Pairing of 10 active electrons in shells of a circular disc: quasi-spin bounds

Above eight frozen levels, the model keeps four levels at ε = 0, 0.2, 2, 2.4 (in model units), with room for Ω = 1, 2, 2, 2 time-reversed pairs. All 10 electrons are paired (seniority 0). With p_j pairs in level j, and S₊ = Σ S_j₊ creating a pair in any state,
H = 0.4 p₂ + 4 p₃ + 4.8 p₄ − G S₊S₋, G = 0.3.
Bound the lowest energy E in this sector.

Bounds are rounded outwards (lower ones down, upper ones up), and the terms that go into them to the safe side. Gaps come from the printed numbers, unless stated otherwise.

The levels are quasi-spins 1/2, 1, 1, 1, with S_j₊S_j₋ = p_j(Ω_j − p_j + 1). The Fermi sea p = (1, 2, 2, 0) gives E ≤ 8.8 − 0.3·(1·1 + 2·1 + 2·1) = 7.3. The total quasi-spin is ≤ 7/2, so its Casimir gives S₊S₋ ≤ 5·3 = 15 and E ≥ 8.8 − 0.3·15 = 4.3. The state φ that attains 15 fills each level to 5/7, and has energy (5/7)·18.4 − 4.5 ≤ 8.643.

Schur complement. The state φ draws 5 of 7 places without replacement, so its energy variance is (5·2/6)·[78.4/7 − (18.4/7)²] ≤ 7.1511. Orthogonal to φ the quasi-spin is ≤ 5/2, so S₊S₋ ≤ 4·2 and H ≥ 8.8 − 0.3·8 = 6.4. With φ's energy rounded down, the lower root of (8.6428 − E)(6.4 − E) = 7.1511 gives E ≥ 4.621.

Cauchy–Schwarz. Here the hole ordering S₊S₋ = S₋S₊ + 3 does better. With weights w = 0.055, 0.118, 0.402, 0.425 of sum 1, S₋S₊ ≤ Σ S_j₋S_j₊/w_j, so H ≥ Σ f_j(p_j) − 0.9 with convex f_j:
f₁ = −(0.3/0.055)(p + 1)(1 − p), increments 5.455
f₂ = 0.4 p − (0.3/0.118)(p + 1)(2 − p), increments 0.400, 5.485
f₃ = 4 p − (0.3/0.402)(p + 1)(2 − p), increments 4.000, 5.493
f₄ = 4.8 p − (0.3/0.425)(p + 1)(2 − p), increments 4.800, 6.212
The 5 smallest increments end at 5.485 (next: 5.493) and give p = (1, 2, 1, 1), so E ≥ 0 + 0.8 + 2.5074 + 3.3882 − 0.9 ≥ 5.795.

Two-level pieces. Write H as a sum of three pieces, each with one step of the spectrum and a share of G, so that E is at least the sum of their minima. With q pairs above level k, a piece is tridiagonal in q, for two quasi-spins that Perron–Frobenius makes maximal.
k | piece | quasi-spins | q | lowest ≥
1 | 0.4 q − 0.003 S₊S₋ | 1/2, 3 | 4 to 5 | 1.5607
2 | 3.6 q − 0.195 S₊S₋ | 3/2, 2 | 2 to 4 | 5.2506
3 | 0.8 q − 0.102 S₊S₋ | 5/2, 1 | 0 to 2 | −0.7639
Piece 1 has diagonal (1.561, 1.97) and off-diagonal −0.003·(√10). Shifted by −1.5607, its pivots are 0.000300, 0.11 > 0.
Piece 2 has diagonal (5.445, 8.85, 13.035) and off-diagonal −0.195·(√18, 4). Shifted by −5.2506, its pivots are 0.194, 0.0786, 0.041 > 0.
Piece 3 has diagonal (−0.51, −0.22, 0.478) and off-diagonal −0.102·(√10, 4). Shifted by 0.7639, its pivots are 0.254, 0.134, 0.00086 > 0.
Summing all three, E ≥ 6.047.

Barta. No off-diagonal element of H is positive, so E is at least the least local energy Hψ/ψ of any ψ > 0. With the amplitude Π x_j^p_j on each placement of the 5 pairs, Hψ/ψ = Σ 2ε_j p_j − G[5 + (Σ p_j/x_j)(Σ (Ω_j − p_j) x_j)]. For x = 1, 0.932, 0.326, 0.191, the five lowest of the 9 fillings p and the highest are
(1, 2, 2, 0): 8.8 − 0.3·(5 + 9.2809·0.382) ≥ 6.236
(1, 2, 0, 2): 10.4 − 0.3·(5 + 13.6172·0.652) ≥ 6.236
(0, 1, 2, 2): 18 − 0.3·(5 + 17.6792·1.932) ≥ 6.253
(1, 0, 2, 2): 17.6 − 0.3·(5 + 17.6062·1.864) ≥ 6.254
(1, 2, 1, 1): 9.6 − 0.3·(5 + 11.4491·0.517) ≥ 6.324
(0, 2, 2, 1): 13.6 − 0.3·(5 + 13.5165·1.191) ≥ 7.270
So E ≥ 6.236.

The projected BCS state (S₁₊ + 0.93 S₂₊ + 0.27 S₃₊ + 0.16 S₄₊)⁵|0⟩/5! has a squared norm of about 0.0110, the t⁵ coefficient of (1 + t) (1 + 0.8649 t)² (1 + 0.0729 t)² (1 + 0.0256 t)². It has ⟨p⟩ ≈ 0.974, 1.94, 1.38, 0.705 and, from unrounded values, Σ 2ε_j⟨p_j⟩ ≤ 9.67924 and ⟨S₊S₋⟩ ≥ 11.06316, so E ≤ 9.67924 − 0.3·11.06316 ≤ 6.3603. Barta's least and greatest local energies Hψ/ψ for a converged ψ > 0 (9 components, 10 ms) give 6.3570 ≤ E ≤ 6.3571, with ⟨p⟩ ≈ 0.975, 1.94, 1.41, 0.675. That upper bound is a gain of 0.9429 on the sea, of which this projected state misses 0.34%.

The column G = 0.3 gives the gap from each lower bound above to 6.3571, as a share of that gain. The other two use their own gains, and retuned, unrounded bounds.
method | G = 0.075 | G = 0.3 | G = 1.2 | time
Casimir | 1555% | 218% | 42% | <1 ms
Schur | 3435% | 184% | 6.2% | <1 ms
Cauchy–Schwarz | 2.9% | 60% | 30% | 50 ms
two-level pieces | 163% | 33% | 1.9% | 60 ms
Barta | 65% | 13% | 1.4% | 20 ms